A sum of squares for the cluster model in a field on a pentagonal bipyramid

Each site has a spin ½ with Pauli matrices X, Y, Z, and a string is a product of these. Enclose the lowest eigenvalue E₀ of
  (a) H = −X₁Z₂Z₅Z₆Z₇ − Z₁X₂Z₃Z₆Z₇ − Z₂X₃Z₄Z₆Z₇ − Z₃X₄Z₅Z₆Z₇ − Z₁Z₄X₅Z₆Z₇ − Z₁Z₂Z₃Z₄Z₅X₆ − Z₁Z₂Z₃Z₄Z₅X₇ − 3Y₁ − 3Y₂ − 3Y₃ − 3Y₄ − 3Y₅ − 3Y₆ − 3Y₇
  (b) H = −X₁Z₂Z₅Z₆Z₇ − Z₁X₂Z₃Z₆Z₇ − Z₂X₃Z₄Z₆Z₇ − Z₃X₄Z₅Z₆Z₇ − Z₁Z₄X₅Z₆Z₇ − Z₁Z₂Z₃Z₄Z₅X₆ − Z₁Z₂Z₃Z₄Z₅X₇ − X₁ − X₂ − X₃ − X₄ − X₅ − X₆ − X₇

Bounds are rounded outwards (lower ones down, upper ones up). Unless stated otherwise, percentages come from the rounded numbers as printed.

(a) Giving each term its own lowest eigenvalue, E₀ ≥ −28. The aim is to write the energy as a constant plus squares A†A, whose means cannot be negative. H is unchanged by the site permutations (1 2 3 4 5), (6 7) and (1 2)(3 5). Average the ground state over the group that these generate, and write ≃ between operators that then have equal means. Then H ≃ −5Z₁X₂Z₃Z₆Z₇ − 2Z₁Z₂Z₃Z₄Z₅X₆ − 15Y₁ − 6Y₆. In A†A, two strings with real coefficients leave a cross term only if they commute, and a relative factor i reverses that. Take
  A₁ = X₁X₂Z₃Z₆Z₇ + 10X₁Z₂X₅Z₆Z₇ − Z₃X₄X₅Z₆Z₇ + 9Z₁Z₂Z₅Z₆Z₇
    A₁² = 183 − 2X₁X₂X₄X₅ − 18Y₁Y₂Z₃Z₅ − 20X₁Z₂Z₃X₄ − 180Y₁Y₅ ≃ 183 − 2X₁X₂X₃X₄ − 18Z₁Y₂Y₃Z₄ − 20X₁Z₂Z₃X₄ − 180Y₁Y₂
  A₂ = 6 − X₁Z₂Z₅Z₆Z₇ − Z₁X₂Z₃Z₆Z₇ − Z₂X₃Z₄Z₆Z₇ − Z₃X₄Z₅Z₆Z₇ − Z₁Z₄X₅Z₆Z₇ + Z₁Z₂Z₃Z₄Z₅X₆ − 6Y₆
    A₂² = 78 − 12X₁Z₂Z₅Z₆Z₇ − 12Z₁X₂Z₃Z₆Z₇ − 12Z₂X₃Z₄Z₆Z₇ − 12Z₃X₄Z₅Z₆Z₇ − 12Z₁Z₄X₅Z₆Z₇ + 12Z₁Z₂Z₃Z₄Z₅X₆ − 72Y₆ + 2Y₁Y₂Z₃Z₅ + 2X₁X₃Z₄Z₅ + 2X₁Z₂Z₃X₄ + 2Y₁Z₂Z₄Y₅ − 2Y₁Z₃Z₄Y₆Z₇ + 2Z₁Y₂Y₃Z₄ + 2Z₁X₂X₄Z₅ + 2X₂Z₃Z₄X₅ − 2Y₂Z₄Z₅Y₆Z₇ + 2Z₂Y₃Y₄Z₅ + 2Z₁Z₂X₃X₅ − 2Z₁Y₃Z₅Y₆Z₇ + 2Z₁Z₃Y₄Y₅ − 2Z₁Z₂Y₄Y₆Z₇ − 2Z₂Z₃Y₅Y₆Z₇ ≃ 78 − 60Z₁X₂Z₃Z₆Z₇ + 12Z₁Z₂Z₃Z₄Z₅X₆ − 72Y₆ + 10Z₁Y₂Y₃Z₄ + 10X₁Z₂Z₃X₄ − 10Z₁Z₂Y₄Y₆Z₇
  A₃ = 6 − X₁Z₂Z₅Z₆Z₇ − Z₁Z₂Z₃Z₄Z₅X₆ − 3Y₁ − 3Y₅
    A₃² = 56 − 12X₁Z₂Z₅Z₆Z₇ − 12Z₁Z₂Z₃Z₄Z₅X₆ − 36Y₁ − 36Y₅ + 2Y₁Z₃Z₄Y₆Z₇ + 18Y₁Y₅ ≃ 56 − 12Z₁X₂Z₃Z₆Z₇ − 12Z₁Z₂Z₃Z₄Z₅X₆ − 72Y₁ + 2Z₁Z₂Y₄Y₆Z₇ + 18Y₁Y₂
Let W = A₁² + 2A₂² + 10A₃², and compare it with the energy term by term:
operator | coefficient in W | in 48H
Z₁X₂Z₃Z₆Z₇ | 2·(−60) + 10·(−12) = −240 | −240
Z₁Z₂Z₃Z₄Z₅X₆ | 2·12 + 10·(−12) = −96 | −96
Y₁ | 10·(−72) = −720 | −720
Y₆ | 2·(−72) = −144 | −288
X₁X₂X₃X₄ | −2 | 0
Z₁Y₂Y₃Z₄ | −18 + 2·10 = 2 | 0
X₁Z₂Z₃X₄ | −20 + 2·10 = 0 | 0
Y₁Y₂ | −180 + 10·18 = 0 | 0
Z₁Z₂Y₄Y₆Z₇ | 2·(−10) + 10·2 = 0 | 0
1 | 183 + 2·78 + 10·56 = 899 | 0
So 48H ≃ W − 899 − 144Y₆ + 2X₁X₂X₃X₄ − 2Z₁Y₂Y₃Z₄. As ⟨W⟩ ≥ 0 and no string's mean exceeds 1 in size, E₀ ≥ (−899 − 144 − 2 − 2)/48 = −349/16 = −21.8125.

For an upper bound, take the state with Y₁ = Y₂ = Y₃ = Y₄ = Y₅ = Y₆ = Y₇ = 1. Only products of the fixed strings have nonzero means, so ⟨X₁Z₂Z₅Z₆Z₇⟩ = ⟨Z₁X₂Z₃Z₆Z₇⟩ = ⟨Z₂X₃Z₄Z₆Z₇⟩ = ⟨Z₃X₄Z₅Z₆Z₇⟩ = ⟨Z₁Z₄X₅Z₆Z₇⟩ = ⟨Z₁Z₂Z₃Z₄Z₅X₆⟩ = ⟨Z₁Z₂Z₃Z₄Z₅X₇⟩ = 0. This gives ⟨H⟩ = −3 − 3 − 3 − 3 − 3 − 3 − 3 = −21.

Hence −21.8125 ≤ E₀ ≤ −21, a gap of 3.9% of the trial energy's depth below the spectrum's mean (at 0). Numerically (uncertified) E₀ ≈ −21.2260, so the lower bound has 72% of the slack. Of the unrounded lower bound's slack in the ground state, in shares rounded to add up, the squares in turn hold 12%, 26%, 41%, and the leftover terms 21%.

(b) Term by term, E₀ ≥ −14. Average as before. Then H ≃ −5Z₁X₂Z₃Z₆Z₇ − 2Z₁Z₂Z₃Z₄Z₅X₆ − 5X₁ − 2X₆. Take
  A₁ = 7 − 10Z₁Z₄X₅Z₆Z₇ − 5X₇ − 2iZ₁X₂Y₃Z₆Z₇ + 3iY₁Z₄X₅Z₆Z₇ − iX₁Z₂Y₅Z₆Z₇ − 2iZ₂X₃Z₄Y₆Z₇ + 2iZ₁Z₄X₅Y₆Z₇ + 4X₂Z₃Z₄X₅
    A₁†A₁ = 212 − 140Z₁Z₄X₅Z₆Z₇ − 70X₇ + 56X₂Z₃Z₄X₅ − 60X₁ + 40Z₁Z₂X₃X₅X₆ − 40X₆ − 80Z₁X₂Z₃Z₆Z₇ + 20Z₁X₂Y₃Z₆Y₇ − 30Y₁Z₄X₅Z₆Y₇ + 10X₁Z₂Y₅Z₆Y₇ + 20Z₂X₃Z₄Y₆Y₇ − 20Z₁Z₄X₅Y₆Y₇ − 40X₂Z₃Z₄X₅X₇ + 4Y₁Y₂Y₃Y₅ − 16Z₁X₃Z₄X₅Z₆Z₇ − 6Z₁Z₂Z₄Z₅ + 12X₁X₆ − 8Z₁Z₂X₃X₅ ≃ 212 − 220Z₁X₂Z₃Z₆Z₇ − 110X₆ + 48X₁Z₂Z₃X₄ − 60X₁ + 4Y₁Y₂Y₃Y₄ − 16Z₁X₂Z₃X₄Z₆Z₇ − 6Z₁Z₂Z₃Z₄ + 12X₁X₆
  A₂ = 12 − 5Z₁Z₂Z₃Z₄Z₅X₆ − 10X₄ + 3iY₁X₂Z₃Z₆Z₇ − 4iZ₁Y₄X₅Z₆Z₇ + iX₁Y₂Z₅Z₆Z₇ − 2iZ₁X₂Z₃Y₆Z₇ − 2X₂Z₃Z₄X₅
    A₂†A₂ = 303 − 120Z₁Z₂Z₃Z₄Z₅X₆ − 240X₄ − 48X₂Z₃Z₄X₅ − 30X₁Y₂Z₄Z₅Y₆Z₇ + 40Z₂Z₃X₄Y₅Y₆Z₇ − 10Y₁X₂Z₃Z₄Y₆Z₇ − 20Z₁Y₂Y₅X₆ − 80Z₁Z₄X₅Z₆Z₇ + 6Z₁Z₂Z₃Z₅ − 12X₁X₆ − 8Y₁Y₂Y₄Y₅ + 16Z₁X₂Z₃X₄Z₆Z₇ ≃ 303 − 120Z₁Z₂Z₃Z₄Z₅X₆ − 240X₁ − 48X₁Z₂Z₃X₄ − 20Y₁Z₂Y₃X₆ − 80Z₁X₂Z₃Z₆Z₇ + 6Z₁Z₂Z₃Z₄ − 12X₁X₆ − 8Y₁Y₂Y₃Y₄ + 16Z₁X₂Z₃X₄Z₆Z₇
Let W = A₁†A₁ + A₂†A₂:
operator | in W | in 60H
Z₁X₂Z₃Z₆Z₇ | −220 − 80 = −300 | −300
Z₁Z₂Z₃Z₄Z₅X₆ | −120 | −120
X₁ | −60 − 240 = −300 | −300
X₆ | −110 | −120
X₁Z₂Z₃X₄ | 48 − 48 = 0 | 0
Y₁Y₂Y₃Y₄ | 4 − 8 = −4 | 0
Z₁X₂Z₃X₄Z₆Z₇ | −16 + 16 = 0 | 0
Z₁Z₂Z₃Z₄ | −6 + 6 = 0 | 0
X₁X₆ | 12 − 12 = 0 | 0
Y₁Z₂Y₃X₆ | −20 | 0
1 | 212 + 303 = 515 | 0
So 60H ≃ W − 515 − 10X₆ + 4Y₁Y₂Y₃Y₄ + 20Y₁Z₂Y₃X₆. Thus E₀ ≥ (−515 − 10 − 4 − 20)/60 = −9.15.

For an upper bound, start from the state with X₁ = X₂ = X₃ = X₄ = X₅ = X₆ = X₇ = 1. With c = cos θ and s = sin θ, U = exp(iθG/2) has U†PU = cP + i·sPG if P anticommutes with G. Apply U in turn for
  G = Z₁Z₂Z₃Z₄Y₅X₇, c₁ = 12/13, s₁ = 5/13
  G = Z₁X₂Z₃Y₆Z₇, c₂ = 24/25, s₂ = 7/25
  G = Z₃X₄Z₅Z₆Y₇, c₃ = 24/25, s₃ = 7/25
  G = X₁Z₂Z₅Y₆Z₇, c₄ = 40/41, s₄ = 9/41
Only products of the fixed strings have nonzero means in the starting state, so ⟨X₁Z₂Z₅Z₆Z₇⟩ = c₂c₃s₄ = 5184/25625, ⟨Z₁X₂Z₃Z₆Z₇⟩ = s₂c₃c₄ = 1344/5125, ⟨Z₂X₃Z₄Z₆Z₇⟩ = ⟨Z₁Z₄X₅Z₆Z₇⟩ = 0, ⟨Z₃X₄Z₅Z₆Z₇⟩ = c₂s₃c₄ = 1344/5125, ⟨Z₁Z₂Z₃Z₄Z₅X₆⟩ = ⟨Z₁Z₂Z₃Z₄Z₅X₇⟩ = s₁ = 5/13, ⟨X₁⟩ = c₁c₂ = 288/325, ⟨X₂⟩ = c₁c₄ = 480/533, ⟨X₃⟩ = c₁c₂c₃ = 6912/8125, ⟨X₄⟩ = c₁ = 12/13, ⟨X₅⟩ = c₁c₃c₄ = 2304/2665, ⟨X₆⟩ = ⟨X₇⟩ = c₂c₃c₄ = 4608/5125. This gives ⟨H⟩ = −5184/25625 − 1344/5125 − 1344/5125 − 5/13 − 5/13 − 288/325 − 480/533 − 6912/8125 − 12/13 − 2304/2665 − 4608/5125 − 4608/5125 ≤ −7.7193.

Hence −9.15 ≤ E₀ ≤ −7.7193, a gap of 19% of the trial energy's depth below the spectrum's mean (at 0). Numerically E₀ ≈ −8.3582, so the lower bound has 55% of the slack. The squares hold 19%, 45%, and the leftover terms 36%.